The Hartree–Fock weight in cyanogen, from energy moments

Cyanogen, NCCN, is linear, in the order N–C–C–N along z. It has N–C = 1.16 Å and C–C = 1.39 Å. Ĥ is the Coulomb Hamiltonian of 10 electrons (16 more are frozen) in 10 orbitals: 5σg² 1πu⁴ 1πg⁴ of Hartree–Fock (RHF) in cc-pVDZ, and the lowest 5 of the 7 virtual combinations closest to the STO-3G space. Its rounded integrals define a finite-basis problem, not the continuum one. Energies are in mEh, with totals counted from E(RHF) = −184.603 Eh. The Fock levels are 5σg −621 (92% on N), 1πu −595 (61% on C), 1πg −494 (64% on N), 2πu 141 (61% on N), 2πg 394 (64% on C) and 5σu 413 (87% on C). Percentages are uncertified weights of orbitals on sets of like atoms and, below, of vectors in excitations i → a of the RHF determinant (only the largest are listed).

ψ is the lowest of 2584 ¹Ag states (in D₂h), with energy E₀. Bound w = |⟨Φ|ψ⟩|², for the RHF determinant Φ, from its Lanczos coefficients a_k (diagonal) and b_k, which encode its energy moments, and a sharp floor under the second level. Bounds are rounded outwards. Widths are taken from the printed bounds; other table entries, intermediate steps and diagnostics use unrounded values.

As exceptions, (V/D)², the share of the variance and the share of the slack come from the printed numbers.

The second ¹Ag level (75% 1πu → 2πu), rounded down, is β = 229. A verified Cholesky factorization of Ĥ − β plus a rank-one term proves that only ψ lies below it (this step needs the whole matrix, and is not timed below). So w is Φ's whole weight below 229. These are the heaviest excitations in ψ, each with the norm V and mean energy D of its part of ĤΦ, and the first-order weight (V/D)² (all uncertified):
excitation | coupling V | energy D | (V/D)² | weight in ψ
1πu 1πg → 2πu 2πg | 304 | 1578 | 0.037 | 0.049
1πg² → 2πu² | 201 | 1030 | 0.038 | 0.035
1πu² → 2πu² | 187 | 1210 | 0.024 | 0.015
1πg² → 2πg² | 168 | 1469 | 0.013 | 0.0079
1πu² → 2πg² | 138 | 1535 | 0.0081 | 0.0078

Their V² make up 95% of the variance, b₁² = 475.48². With a₁ = 0, Cantelli's inequality gives w ≥ 229²/(229² + 475.48²) ≈ 0.188. Next, a₂ = 1394.24, so the Ritz values are 697.12 ∓ √(697.12² + 475.48²) = −146.72 and 1540.96. As E₀ is below the first, averaging (Ĥ − 1540.96)² in Φ gives w ≤ (475.48² + 1540.96²)/1687.68² ≈ 0.914 (Gauss). For the other side, the pivots of the Lanczos matrix minus β start from d₁ = −229, with d₂ = 1394.24 − 229 + 475.48²/229 = 2152.5. Closing the chain with a* = β + b₂²/d₂ = 229 + 670.90²/2152.5 = 438.1 makes β an eigenvalue, with the levels −235.3, 229 and 1838.6 (Gauss–Radau) and the lowest eigenvector (1, −0.4948, 0.4930). No spectrum with these moments has less weight below β (Chebyshev–Markov–Stieltjes), so w ≥ 1/(1 + 0.4948² + 0.4930²) ≈ 0.672.

Repeating this for 10 steps (67 ms to find a_k and b_k), the lowest levels also enclose E₀ (Lehmann, Ritz). The last column uses the uncertified w = 0.8740:
k | a_k | b_k | d_k | a* | E₀ ≥ | E₀ ≤ | w ≥ | w ≤ | width/(1 − w)
1 | 0 | 475 | −229 | −758 | −987.3 | 0 | 0.188 | 1 | 6.4
2 | 1394 | 671 | 2153 | 438 | −235.3 | −146.7 | 0.672 | 0.914 | 1.9
3 | 2403 | 1007 | 1965 | 745 | −178.2 | −163.5 | 0.831 | 0.888 | 0.45
4 | 2567 | 1316 | 1823 | 1179 | −170.7 | −166.6 | 0.861 | 0.881 | 0.16
5 | 2969 | 1662 | 1790 | 1772 | −169.2 | −167.6 | 0.8688 | 0.8771 | 0.066
6 | 4373 | 2306 | 2602 | 2273 | −168.64 | −168.02 | 0.8717 | 0.8757 | 0.032
7 | 4542 | 2015 | 2269 | 2017 | −168.44 | −168.19 | 0.8729 | 0.8748 | 0.015
8 | 4256 | 1875 | 2238 | 1799 | −168.355 | −168.262 | 0.87358 | 0.87436 | 0.0062
9 | 3888 | 1771 | 2089 | 1730 | −168.324 | −168.289 | 0.87384 | 0.87417 | 0.0026
10 | 3689 | 1845 | 1959 | 1966 | −168.314 | −168.299 | 0.87394 | 0.87409 | 0.0012

At k = 3, 75% of the slack is in the lower bound, whose spectrum puts 0.079 at 229. The true second level has no weight, and the heaviest excited levels have 0.0099 at 931 (13% 1πu² → 2πu²), 0.0097 at 1077 (35% 5σg 1πg → 2πu 5σu) and 0.0066 at 1269 (22% 1πu 1πg² → 2πu 2πg²), uncertified. Lowering β to 30 or −89 would leave w ≥ 0.720 or 0.362. Knowing E₀ = −168.31 would give Eckart's w ≥ 229/397.31 ≈ 0.576, and Gordon's w ≤ 1/(1 + (168.31/475.48)²) ≈ 0.889, and then [0.842, 0.879] at k = 2, [0.8684, 0.8755] at k = 3 and [0.8724, 0.8746] at k = 4.

Varying C–C, with new orbitals each time:
C–C | b₁ | a₂ | b₂ | β | w ≥ (Cantelli) | w at k = 2 | w later | heaviest excitation
1.20 Å | 478 | 1419 | 710 | 209 | 0.160 | [0.638, 0.915] | [0.8650, 0.8684] at k = 7 | 5.5% 1πg² → 2πu²
1.39 Å | 475 | 1394 | 671 | 229 | 0.188 | [0.672, 0.914] | [0.8717, 0.8757] at k = 6 | 4.9% 1πu 1πg → 2πu 2πg
1.50 Å | 475 | 1382 | 656 | 234 | 0.195 | [0.681, 0.913] | [0.8733, 0.8768] at k = 6 | 5.1% 1πu 1πg → 2πu 2πg
1.70 Å | 473 | 1364 | 638 | 236 | 0.199 | [0.688, 0.911] | [0.8740, 0.8772] at k = 6 | 5.4% 1πu 1πg → 2πu 2πg